Moment bounds for a tetrahedron of two-orbital ions with 11 electrons

The cluster has eight orbitals and 11 electrons, with model parameters in eV:
- ions A, B, C and D: orbitals a and b at ε = 0, with b raised by 0.5; U = 2.5, J = 0.5
Each atom has Σ εᵢnᵢ + U Σ nᵢ↑nᵢ↓, plus Kanamori's (U − 5J/2)nᵢnⱼ − 2J Sᵢ·Sⱼ + J(c†ᵢ↑c†ᵢ↓cⱼ↓cⱼ↑ + h.c.) for each pair of its orbitals. The hopping −t Σσ (c†ᵢσ cⱼσ + h.c.) has t = 0.6 for A(a)–B(a), B(a)–C(a), C(a)–D(a), A(a)–D(a), A(a)–C(a) and B(a)–D(a); t = 0.3 for A(b)–B(b), B(b)–C(b), C(b)–D(b), A(b)–D(b), A(b)–C(b) and B(b)–D(b).

E(S) is this finite model's lowest energy with total spin S, measured from 18 eV, the rounded minimum without hopping. Do high-degree operators on single atoms or bilinears between atoms give the better lower bound?

Bounds are rounded outwards (lower ones down, upper ones up, after a tiny safety margin that can shift even round values). Gaps and percentages come from the printed numbers, and those marked ≤ are rounded up.

Writing n(s) for n electrons with spin s, the interacting atoms have these lowest energies at and near their fillings:
- A, B, C and D: 1(1/2) at 0; 2(0) at 2.293; 2(1) at 1.5; 3(1/2) at 5.5; 4(0) at 11

Without hopping, a lowest state has 2(1) on A, 3(1/2) on B, 3(1/2) on C and 3(1/2) on D, at 1.5 + 5.5 + 5.5 + 5.5. With it, numerical eigenvectors give E(1/2) ≤ −0.9982, E(3/2) ≤ −1.1447 and E(5/2) ≤ −1.2222. For certified lower bounds we minimize ⟨H⟩ over symmetric moments that make ⟨X†Y⟩ positive semidefinite for X and Y in one list for the whole cluster, in a state annihilated by Σnᵢ − 11, by the total Sᶻ − S and S⁺, and by operators that lead to an impossible sector. The list always has 1, c, c† and the bilinears within each atom.

One route adds the bilinears between atoms, which gives the D, Q and G conditions. The other makes each interacting atom's density matrix positive, and adds the spin-½ parts of its cubic operators c†cc and quintic ones c†c†ccc, with adjoints, in which just one orbital, a hopping one, appears an odd number of times. For example, with A's orbitals numbered in order, the commutator of c₁↑ with that atom's energy is 2.5n₁↓c₁↑ + n₂↑c₁↑ + 1.5n₂↓c₁↑ − 0.5S⁻₂c₁↓ + 0.5c†₁↓c₂↓c₂↑. Spin dressing adds Sᶻc↑ + S⁻c↓, with an ion's spin and another atom's hopping electron.

constraints | moments for each S | seconds | E(1/2) ≥ | E(3/2) ≥ | E(5/2) ≥ | gap/|E(5/2)|
atomic density matrices | 51, 51, 51 | 0.4 | −1.801 | −1.801 | −1.601 | 31%
those + cubic | 107, 107, 107 | 1.0 | −1.613 | −1.508 | −1.331 | 8.9%
those + cubic + quintic | 227, 227, 227 | 1.4 | −1.470 | −1.459 | −1.331 | 8.9%
DQG | 116, 116, 116 | 0.9 | −1.412 | −1.356 | −1.2316 | 0.77%
DQG + atomic density matrices | 121, 121, 121 | 2.2 | −1.412 | −1.356 | −1.2316 | 0.77%
both routes | 281, 281, 281 | 3.0 | −1.398 | −1.341 | −1.2311 | 0.73%
both + spin dressing | 355, 355, 355 | 5.0 | −1.281 | −1.306 | −1.2311 | 0.73%

For the sextet, which hopping takes down to −1.22 eV, the atomic route leaves 12 times the gap that DQG does. The trial states put the quartet 77.5 meV above the sextet, but the best bracket on E(3/2) is 161.3 meV wide, so the table doesn't prove that order. These are some uncertified optimal moments for S = 5/2, each rounded on its own, where a hop is Σσ (c†c + h.c.).

mean of | first row | with cubic | DQG | last row | trial state, symmetrized
electrons in A(a) | 1.500 | 1.411 | 1.496 | 1.497 | 1.500
electrons in A(b) | 1.250 | 1.339 | 1.254 | 1.253 | 1.250
spin squared on A | 1.062 | 1.082 | 1.095 | 1.095 | 1.097
hop A(a)–B(a) | 0.333 | 0.393 | 0.327 | 0.327 | 0.327
hop A(b)–B(b) | 0.500 | 0.419 | 0.455 | 0.456 | 0.457
spin product of A and B | 0.375 | 0.368 | 0.364 | 0.364 | 0.364

Scaling every hopping changes the comparison as follows.

S | factor | E(S) ≤ | with cubic | gap | DQG | gap
1/2 | 0.25 | −0.1772 | −0.2341 | 32% | −0.316 | 78%
1/2 | 0.5 | −0.4069 | −0.628 | 54% | −0.582 | 43%
1/2 | 2 | −2.9690 | −3.800 | 28% | −3.560 | 20%
1/2 | 4 | −7.7370 | −8.744 | 13% | −8.241 | 6.5%
3/2 | 0.25 | −0.1700 | −0.2122 | 25% | −0.296 | 74%
3/2 | 0.5 | −0.3830 | −0.573 | 50% | −0.537 | 40%
3/2 | 2 | −3.1866 | −3.701 | 16% | −3.502 | 9.9%
3/2 | 4 | −7.9423 | −8.562 | 7.8% | −8.129 | 2.4%
5/2 | 0.25 | −0.14999 | −0.15001 | ≤0.02% | −0.15001 | ≤0.02%
5/2 | 0.5 | −0.29999 | −0.3825 | 28% | −0.30001 | ≤0.01%
5/2 | 2 | −3.3429 | −3.555 | 6.3% | −3.3578 | 0.45%
5/2 | 4 | −8.1216 | −8.1779 | 0.69% | −8.1272 | 0.069%